Ising model on the oblique lattice: how to share the energy among clusters

The infinite oblique lattice consists of the integer points (x, y), with metric R² = 3x² + 2xy + 4y². Each site has a spin σ = ±1, and H = Σ J σᵢσⱼ, counting each pair once, with couplings labelled by symmetry class.

class | R² | example | pairs per site
1 | 3 | (0,0) to (1,0) | 1
2 | 4 | (0,0) to (0,1) | 1
3 | 5 | (1,0) to (0,1) | 1

Bound the ground-state energy per site, E₀, for (J₁, J₂, J₃) = (6, 5, 4) and (8, 6, 7).

With spatial averages C = ⟨σᵢσⱼ⟩, the energy per site is E = J₁C₁ + J₂C₂ + J₃C₃. If a cluster's energy ε averages to E over its symmetry images, then E₀ ≥ min ε. Equal shares divide each coefficient by the number of such terms in the cluster. Optimized shares, from a linear program, move weight between terms that are congruent under the lattice's symmetries. Consistent marginals also allow differences of congruent products that are not in H, which average to zero too. Every bound is checked exactly on all states. The clusters need not be nested, and a site's letter also stands for its value.

sites | cluster | terms in C₁, C₂, C₃ | states up to symmetry
4 | a (0,0), b (1,0), c (0,1), d (1,1) | 2, 2, 1 | 10
5 | a (0,0), b (1,0), c (0,1), d (−1,2), e (0,2) | 2, 2, 2 | 20
7 | a (1,0), b (2,0), c (0,1), d (1,1), e (2,1), f (0,2), g (1,2) | 4, 4, 4 | 72
9 | a (1,0), b (2,0), c (3,0), d (0,1), e (1,1), f (2,1), g (−1,2), k (0,2), l (1,2) | 6, 4, 6 | 272
10 | a (0,0), b (1,0), c (2,0), d (−1,1), e (0,1), f (1,1), g (2,1), k (−1,2), l (0,2), m (1,2) | 7, 6, 6 | 528

The 4-site cluster can be checked by hand. The table below lists its states up to symmetry and a flip of all spins, with their sums of the terms in C₁, C₂, C₃, and their energies.
For (6, 5, 4), equal shares for (C₁, C₂, C₃) are (3, 5/2, 4), which gives ε₁ ≥ −7.
For (8, 6, 7), equal shares are (4, 3, 7), which gives ε₂ ≥ −9.

abcd | sums of its terms | 2ε₁ | ε₂
++++ | 2, 2, 1 | 30 | 21
+++− | 0, 0, 1 | 8 | 7
++−+ | 0, 0, −1 | −8 | −7
++−− | 2, −2, −1 | −6 | −5
+−+− | −2, 2, −1 | −10 | −9
+−−+ | −2, −2, 1 | −14 | −7

For (6, 5, 4), take σ = −1 only where x + y ≡ 0 mod 2 (2-site cell). Its moments (C₁, C₂, C₃) are (−1, −1, 1), so E₀ ≤ −7. The table gives a lowest state of each cluster under equal shares, and its lower bounds. Gaps, in brackets, are relative to the ordering energy (a uniformly random configuration’s energy minus this one’s), 7. Consistent marginals gain nothing over optimized shares on these clusters. An entry “same” repeats the bound to its left.

sites | lowest state | equal | optimized
4 | +−−+ | −7 | same
5 | +−−−+ | −7 | same
7 | +−−+++− | −15/2 (7.1%) | −7
9 | +−++−++−+ | −7 | same
10 | +−+−++−+−+ | −51/7 (4.1%) | −7

So E₀ = −7. On 7 sites equal shares pick +−−+++−, which, averaged over the cluster's symmetries, gives ⟨be⟩ = −1 but ⟨ad⟩ = 0, although these are congruent.

For (8, 6, 7), take σ = −1 only where x ≡ 0 mod 2 (2-site cell). Its moments are (−1, 1, −1), so E₀ ≤ −9. Gaps, in brackets, are relative to the ordering energy, 9. Consistent marginals gain nothing over optimized shares on these clusters.

sites | lowest state | equal | optimized
4 | +−+− | −9 | same
5 | +−+−+ | −9 | same
7 | +−−+++− | −21/2 (17%) | −9
9 | +−+−+−+−+ | −9 | same
10 | +−+−++−+−+ | −211/21 (12%) | −9

So E₀ = −9.

The linear programs for the two largest clusters took 0.07 s on 9 sites and 0.1 s on 10 sites.